Building a superpotential for the Cornell potential for bottom–charm mesons, one function at a time

In the continuum in three dimensions, H = −0.4∇² + V(r), in GeV and GeV⁻¹, for a reduced mass of 1.25, with V(r) = −0.6/r + 0.2r. Bound the lowest level E with ℓ = 2 and with ℓ = 4 by factorizing H. Errors are relative to the kinetic energy.

Bounds are rounded outwards (lower ones down, upper ones up). Errors come from the printed numbers, unless stated otherwise; those marked "under" are worst cases, rounded up.

For ℓ = 2 and any φ(r), let A = d/dr − 3/r + φ. On reduced radial functions H = 0.4A†A + L, where L = V + 0.4(φ′ + 6φ/r − φ²), so E ≥ inf L (Barta), as A†A ≥ 0. If the solution of Au = 0 has a finite norm and energy, it gives the upper bound ⟨L⟩. Maximizing inf L is a convex problem. Of 32 candidate terms, each step adds the one that does best and can be rounded and proved close to its optimum in interval arithmetic, with near ties going to the shorter formula. A few of the others, picked by rank, are compared with it, using unrounded and uncertified optima. The tables give each step's bounds, L at a few radii, and the time to round and prove the lower bound. Errors are measured from the middle of the node count's interval.

1. Alone, √(1 + r) leaves an error of 6.5%. Using a constant instead would make it 2.8 times as large, and using 1/(10 + r) instead would make it 4.0 times as large. With φ = 0.5√(1 + r), L = −0.6/r − 0.1 + 0.1r + 1.2√(1 + r)/r + 0.1/√(1 + r) ≥ 0.849, tightest at r ≈ 3.1. Here u = r³ exp(−(1 + r)^(3/2)/3).
2. Adding r/√(100 + r²) removes 97% of the error. That gain would be 95% as large with r/(100 + r²), 81% with √(10 + r) and under 1% with 1/r. With φ = 0.302√(1 + r) + 1.309r/√(100 + r²), L = −0.6/r − 0.0364816 + 0.1635184r + 0.7248√(1 + r)/r + 0.0604/√(1 + r) − 0.3162544r√(1 + r)/√(100 + r²) + 3.6652/√(100 + r²) − 0.6853924r²/(100 + r²) − 0.5236r²/(100 + r²)^(3/2) ≥ 0.87576, tightest at r ≈ 2.5 and 4.9. Here u = r³ exp(−151(1 + r)^(3/2)/750 − 1.309√(100 + r²)).
3. Adding 1/(10 + r) removes 79% of the error. That gain would be 99% as large with e^(−0.1r), 70% with r/(1 + r²) and under 1% with 1/r. With φ = 0.504√(1 + r) + 0.5777r/√(100 + r²) − 2.54/(10 + r), φ′ = 0.252/√(1 + r) + 57.77/(100 + r²)^(3/2) + 2.54/(10 + r)² and L ≥ 0.87646, tightest at r ≈ 2.3 and 4.2.
4. Adding √(2 + r) removes 79% of the error. That gain would be 95% as large with 1/(1 + r). With φ = 0.16√(1 + r) − 0.04r/√(100 + r²) − 6.501/(10 + r) + 0.52336√(2 + r), φ′ = 0.08/√(1 + r) − 4/(100 + r²)^(3/2) + 6.501/(10 + r)² + 0.26168/√(2 + r) and L ≥ 0.876606, tightest at r ≈ 2.7 and 4.9.
5. Adding 1/r removes 95% of the error. That gain would be 104% as large with √(10 + r) (which couldn't be rounded and proved close to its optimum). With φ = 0.173√(1 + r) − 0.085r/√(100 + r²) − 6.6658/(10 + r) + 0.523004√(2 + r) + 0.000928/r, φ′ = 0.0865/√(1 + r) − 8.5/(100 + r²)^(3/2) + 6.6658/(10 + r)² + 0.261502/√(2 + r) − 0.000928/r² and L ≥ 0.8766421, tightest at r ≈ 2.2 and 4.0.

A validated node count gives 0.876644178 < E < 0.876644179, with a kinetic energy near 0.428.
step | lower | error | upper | error | L(1) | L(2.2) | L(3.2) | L(4.3) | L(6) | time
1 | 0.849 | 6.5% | 0.8786 | 0.46% | 1.168 | 0.879 | 0.850 | 0.876 | 0.967 | 10 ms
2 | 0.87576 | 0.21% | 0.8766499 | 0.0013% | 0.9077 | 0.87605 | 0.87619 | 0.87604 | 0.87755 | 50 ms
3 | 0.87646 | 0.043% | 0.87664461 | 0.00010% | 0.88050 | 0.87647 | 0.87654 | 0.87648 | 0.87878 | 80 ms
4 | 0.876606 | 0.0089% | 0.876644191 | 2.9×10⁻⁶% | 0.87796 | 0.876635 | 0.876614 | 0.876614 | 0.876663 | 0.1 s
5 | 0.8766421 | 0.00049% | 0.8766441786 | under 2×10⁻⁷% | 0.8766576 | 0.8766423 | 0.8766437 | 0.8766425 | 0.8766626 | 0.2 s

Refitting without one term multiplies the final unrounded error by 190 (√(1 + r)), 11 (r/√(100 + r²)), 110 (1/(10 + r)), 63 (√(2 + r)) and 19 (1/r). At step 5 the dual optimum (uncertified), the lowest-energy distribution that these terms can't rule out, puts probabilities 0.0038, 0.4134, 0.5810 and 0.0018 at r ≈ 0.744, 2.18, 4.02 and 10.8. Its ⟨r⟩ ≈ 3.26 and ⟨V⟩ ≈ 0.448 compare with the true 3.26 and 0.449.

For ℓ = 4, L = V + 0.4(φ′ + 10φ/r − φ²).

1. Alone, √(1 + r) leaves an error of 4.8%. Using a constant instead would make it 2.7 times as large, and using 1/(20 + r) instead would make it 3.4 times as large. With φ = 0.49√(1 + r), L = −0.6/r − 0.09604 + 0.10396r + 1.96√(1 + r)/r + 0.098/√(1 + r) ≥ 1.301, tightest at r ≈ 4.6. Here u = r⁵ exp(−49(1 + r)^(3/2)/150).
2. Adding r e^(−0.0025r²) removes 98% of the error. That gain would be 99.8% as large with r/(400 + r²). With φ = 0.237√(1 + r) + 0.13315r e^(−0.0025r²), L = −0.6/r − 0.0224676 + 0.1775324r + 0.948√(1 + r)/r − 0.02524524r√(1 + r)e^(−0.0025r²) + 0.58586e^(−0.0025r²) − 0.0002663r²e^(−0.0025r²) − 0.007091569r²e^(−0.005r²) + 0.0474/√(1 + r) ≥ 1.32583, tightest at r ≈ 3.7 and 6.1. Here u = r⁵ exp(26.63e^(−0.0025r²) − 0.158(1 + r)^(3/2)).
3. Adding 1/(20 + r) removes 73% of the error. That gain would be 96% as large with a constant. With φ = 0.515√(1 + r) + 0.0502r e^(−0.0025r²) − 7.297/(20 + r), φ′ = 0.2575/√(1 + r) + 0.000251(200 − r²)e^(−0.0025r²) + 7.297/(20 + r)² and L ≥ 1.32629, tightest at r ≈ 3.7 and 5.8.

A validated node count gives 1.326459602 < E < 1.326459604, with a kinetic energy near 0.533.
step | lower | error | upper | error | L(2) | L(3.5) | L(4.6) | L(5.8) | L(8) | time
1 | 1.301 | 4.8% | 1.3286 | 0.40% | 1.566 | 1.331 | 1.301 | 1.322 | 1.428 | 9 ms
2 | 1.32583 | 0.12% | 1.3264644 | 0.00090% | 1.3455 | 1.32592 | 1.32615 | 1.32589 | 1.33293 | 30 ms
3 | 1.32629 | 0.032% | 1.32646006 | 0.000086% | 1.33034 | 1.32631 | 1.32636 | 1.32629 | 1.32965 | 60 ms

At step 2 the dual optimum (uncertified), the lowest-energy distribution that these terms can't rule out, puts probabilities 0.59 and 0.41 at r ≈ 3.7 and 6.0. Its ⟨r⟩ ≈ 4.64 and ⟨V⟩ ≈ 0.792 compare with the true 4.65 and 0.793.

These factorizations alone put the excitation energy between 0.44964 and 0.44982.